Building a superpotential for a spiked oscillator, one function at a time

In the continuum in three dimensions, H = −∇² + V(r) (ħ = 1, mass ½), with V(r) = r² + 10/√r. Bound the lowest level E with ℓ = 0 and with ℓ = 1 by factorizing H. Errors are relative to the kinetic energy.

Bounds are rounded outwards (lower ones down, upper ones up). Errors come from the printed numbers, unless stated otherwise.

For ℓ = 0 and any φ(r), let A = d/dr − 1/r + φ. On reduced radial functions H = A†A + L, where L = V + φ′ + 2φ/r − φ², so E ≥ inf L (Barta), as A†A ≥ 0. If the solution of Au = 0 has a finite norm and energy, it gives the upper bound ⟨L⟩. Maximizing inf L is a convex problem. Of 34 candidate terms, each step adds the one that does best and can be rounded and proved in interval arithmetic, with near ties going to the shorter formula. A few of the others, picked by rank, are compared with it, using unrounded and uncertified optima. The tables give each step's bounds, L at a few radii, and the time to round and prove the lower bound. Errors are measured from the middle of the node count's interval.

1. Alone, r leaves an error of 83%. Using r/√(25 + r²) instead would make it 1.1 times as large, and using r/(25 + r²) instead would make it 1.1 times as large. With φ = 0.5r, L = 10/√r + 1.5 + 0.75r² ≥ 11.325, tightest at r ≈ 1.6. Here u = r exp(−0.25r²).
2. Adding r/(1 + r²) removes 90% of the error. That gain would be 93% as large with r e^(−r), under 1% with a constant and under 1% with 1/r. With φ = 0.95r − 1.79r/(1 + r²), L = 10/√r + 2.85 + 0.0975r² − 5.37/(1 + r²) + 3.401r²/(1 + r²) + 0.3759r²/(1 + r²)² ≥ 12.013, tightest at r ≈ 1.3. Here u = r (1 + r²)^(0.895) exp(−0.475r²).
3. Adding r/(0.25 + r²) removes 60% of the error. That gain would be 48% as large with r e^(−2r), under 1% with 1/(1 + r) and under 1% with 1/r. With φ = 0.92r − r/(1 + r²) − 0.61r/(0.25 + r²), L = 10/√r + 2.76 + 0.1536r² − 1.83/(0.25 + r²) + 1.1224r²/(0.25 + r²) − 3/(1 + r²) + 1.84r²/(1 + r²) + 0.8479r²/(0.25 + r²)² − 1.22r²/((1 + r²)(0.25 + r²)) + r²/(1 + r²)² ≥ 12.061, tightest at r ≈ 2.0.
4. Adding r/(4 + r²) removes 72% of the error. That gain would be 98% as large with r e^(−2r). With φ = 0.98r − 0.35r/(1 + r²) − 0.832r/(0.25 + r²) − 1.087r/(4 + r²), φ′ = 0.98 + 0.35(1 + r)(r − 1)/(1 + r²)² + 3.328(1 + 2r)(2r − 1)/(1 + 4r²)² + 1.087(2 + r)(r − 2)/(4 + r²)² and L ≥ 12.084, tightest at r ≈ 0.76 and 2.6.

A validated node count gives 12.093129 < E < 12.093130, with a kinetic energy near 0.922.
step | lower | error | upper | error | L(0.4) | L(1.1) | L(1.6) | L(2.2) | L(3) | time
1 | 11.325 | 83% | 12.351 | 28% | 17.431 | 11.942 | 11.326 | 11.872 | 14.024 | 6 ms
2 | 12.013 | 8.7% | 12.111 | 1.9% | 14.561 | 12.028 | 12.018 | 12.016 | 12.059 | 20 ms
3 | 12.061 | 3.5% | 12.0949 | 0.19% | 12.754 | 12.079 | 12.075 | 12.066 | 12.227 | 50 ms
4 | 12.084 | 0.99% | 12.09392 | 0.086% | 12.4058 | 12.0867 | 12.0842 | 12.0845 | 12.0856 | 0.1 s

Refitting without one term multiplies the final unrounded error by 40 (r), 1.9 (r/(1 + r²)), 7.5 (r/(0.25 + r²)) and 3.4 (r/(4 + r²)). At step 3 the dual optimum (uncertified), the lowest-energy distribution that these terms can't rule out, puts probabilities 0.309 and 0.691 at r ≈ 0.880 and 1.98. Its ⟨r⟩ ≈ 1.64 and ⟨V⟩ ≈ 11.2 compare with the true 1.64 and 11.2.

For ℓ = 1, L = V + φ′ + 4φ/r − φ².

1. Alone, r leaves an error of 26%. Using r/√(25 + r²) instead would make it 1.2 times as large, and using r/(25 + r²) instead would make it 1.4 times as large. With φ = 0.7r, L = 10/√r + 3.5 + 0.51r² ≥ 12.59, tightest at r ≈ 1.9. Here u = r² exp(−0.35r²).
2. Adding r/(1 + r²) removes 96% of the error. That gain would be 97% as large with r e^(−r). With φ = 0.95r − 1.305r/(1 + r²), L = 10/√r + 4.75 + 0.0975r² − 6.525/(1 + r²) + 2.4795r²/(1 + r²) + 0.906975r²/(1 + r²)² ≥ 13.027, tightest at r ≈ 1.2 and 2.4. Here u = r² (1 + r²)^(0.6525) exp(−0.475r²).
3. Adding r e^(−4r²) removes 35% of the error. That gain would be 44% as large with r/(0.25 + r²). With φ = 0.95r − 1.3125r/(1 + r²) − 1.09r e^(−4r²), L = 10/√r + 4.75 + 0.0975r² − 6.5625/(1 + r²) + 2.49375r²/(1 + r²) + 0.90234375r²/(1 + r²)² − 5.45e^(−4r²) + 10.791r²e^(−4r²) − 2.86125r²e^(−4r²)/(1 + r²) − 1.1881r²e^(−8r²) ≥ 13.034, tightest at r ≈ 1.4 and 2.3.

A validated node count gives 13.047002 < E < 13.047003, with a kinetic energy near 1.76.
step | lower | error | upper | error | L(0.6) | L(1.3) | L(1.8) | L(2.4) | L(3) | time
1 | 12.59 | 26% | 13.118 | 4.0% | 16.59 | 13.13 | 12.61 | 12.89 | 13.86 | 6 ms
2 | 13.027 | 1.1% | 13.04771 | 0.040% | 13.730 | 13.029 | 13.039 | 13.028 | 13.062 | 20 ms
3 | 13.034 | 0.74% | 13.04711 | 0.0061% | 13.131 | 13.036 | 13.040 | 13.034 | 13.070 | 50 ms

At step 2 the dual optimum (uncertified), the lowest-energy distribution that these terms can't rule out, puts probabilities 0.425 and 0.575 at r ≈ 1.24 and 2.28. Its ⟨r⟩ ≈ 1.84 and ⟨V⟩ ≈ 11.3 compare with the true 1.84 and 11.3.

These factorizations alone put the excitation energy between 0.940 and 0.964.